Gap between bands −2 and −1 in the continuum model of graphene twisted by 1.5°, with a sublattice mass

Write wave vectors in the basis of two unit moiré reciprocal vectors, the second 60° anticlockwise of the first, so that G has integer entries and K = (1/3, 1/3). In one valley and in meV, layer 1 has 450 σ·p + 15 σz with p = k + G + K, and layer 2 has 450 σ·p − 30 σz with p = k + G − K. Tunnelling from 2 to 1 is T = Σ (110 σ·n) exp(iq·r), over q = (−1/3, −1/3), (2/3, −1/3), (−1/3, 2/3), where n is q's direction turned anticlockwise by 90°. Number the bands in order as …, −1, 1, …, continuing from the bare cones. Bound Δ = min E₋₁(k) − max E₋₂(k).

Bounds, including those on ‖W‖ and |k| below, are rounded outwards (lower ones down, upper ones up). Percentages and bounds on Δ come from the printed numbers.

T has two off-diagonal entries, each 110 times a sum of three phases. So W, which is all of H but the kinetic term, has ‖W‖ ≤ 3×110 + 30 = 360.

H has no lowest level, so a truncated matrix A gives no bound by itself. In the window |E| < 270, and for |k| ≤ 0.578, an omitted wave keeps a margin d = 450(|G ± K| − 0.578) − 360 − 270. If every d is positive, the omitted block of H − E has an inverse between ±1/d, even while W is being switched on. So by the Schur complement, with N states kept, bands −2 and −1 lie between levels N/2 − 1 and N/2 of A − R and the same levels of A + R, where R = Σ W|p⟩⟨p|W/d over the omitted states. A bound counts only if it falls inside the window. Where a coarse search puts the edges:

states | least d | E₋₂ at Γ, in A | certified | E₋₁ at Γ, in A | certified
24 | 450(√(7/3) − 0.578) − 630 ≈ −203 | −168.3 | no bound | −61.9 | no bound
48 | 450(√(13/3) − 0.578) − 630 ≈ 47 | −168.2 | [−168.6, −167.2] | −61.8 | [−62.3, −61.0]
108 | 450(√(25/3) − 0.578) − 630 ≈ 409 | −168.20 | [−168.20, −168.19] | −61.80 | [−61.81, −61.80]

In A, E₋₂ is too low with 24 states, and E₋₁ is too low with 24 states. Threefold rotations leave 1/3 of the zone, a polygon with corners Γ = (0, 0), M′ = (1/2, −1/2), M = (0, 1/2), K′ = (2/3, −1/3) and K = (1/3, 1/3).

k | bare cones | E₋₂ | E₋₁
Γ | −260, −260 | [−169, −168] | [−62, −61]
M′ | −130, −130 | [−194, −193] | [−29, −28]
K | −260, 0 | [−226, −225] | [−15, −14]
K′ | −260, 0 | [−227, −226] | [−1, 0]

A is affine in k. On a triangle, the top Ritz value of A + R in the centre's states up to band −2 is convex, and so greatest at a corner. Six triangles give E₋₂ ≤ −133:

corners | top Ritz value there
Γ, M, (1/6, 1/6) | −134, −168, −180
Γ, (1/3, −1/6), K | −134, −163, −181
Γ, M′, (1/3, −1/6) | −133, −168, −181
(1/6, 1/6), M, K | −176, −178, −218
(1/3, −1/6), M′, K′ | −177, −178, −219
(1/3, −1/6), K′, K | −171, −203, −166

For E₋₁, add to A − R a large multiple of the projector on the centre's states up to band −2. By its rank, the least eigenvalue is still at most the level that bounds E₋₁. That is concave, and so least at a corner. Six triangles give E₋₁ ≥ −94:

corners | least eigenvalue there
Γ, M, (1/6, 1/6) | −93, −49, −45
Γ, (1/3, −1/6), K | −93, −61, −61
Γ, M′, (1/3, −1/6) | −94, −49, −43
(1/6, 1/6), M, K | −48, −42, −25
(1/3, −1/6), M′, K′ | −46, −42, −11
(1/3, −1/6), K′, K | −50, −31, −71

Conversely, E₋₂ ≥ −168.1915 at about (0.003, 0.003), found by the bisection below, and E₋₁ ≤ −61.8014 at Γ, so Δ ≤ 106.3901. The slack is the distance to that, as a share of its size. Now bisect the worst cell repeatedly, each half keeping its parent's bound if that is better.

triangles | max E₋₂ ≤ | min E₋₁ ≥ | Δ ≥ | slack | time
6 + 6 | −133 | −94 | 39 | 63% | 0.2 s
24 + 24 | −166.3 | −63.9 | 102.4 | 3.8% | 0.9 s
100 + 100 | −168.1899 | −61.8015 | 106.3884 | 0.0016% | 4.1 s

So 106.3884 ≤ Δ ≤ 106.3901 meV. Discarding the cells whose bounds rule them out puts the maximum within 0.009 of (0.003, 0.003) and the minimum within 0.0012 of Γ, up to symmetry.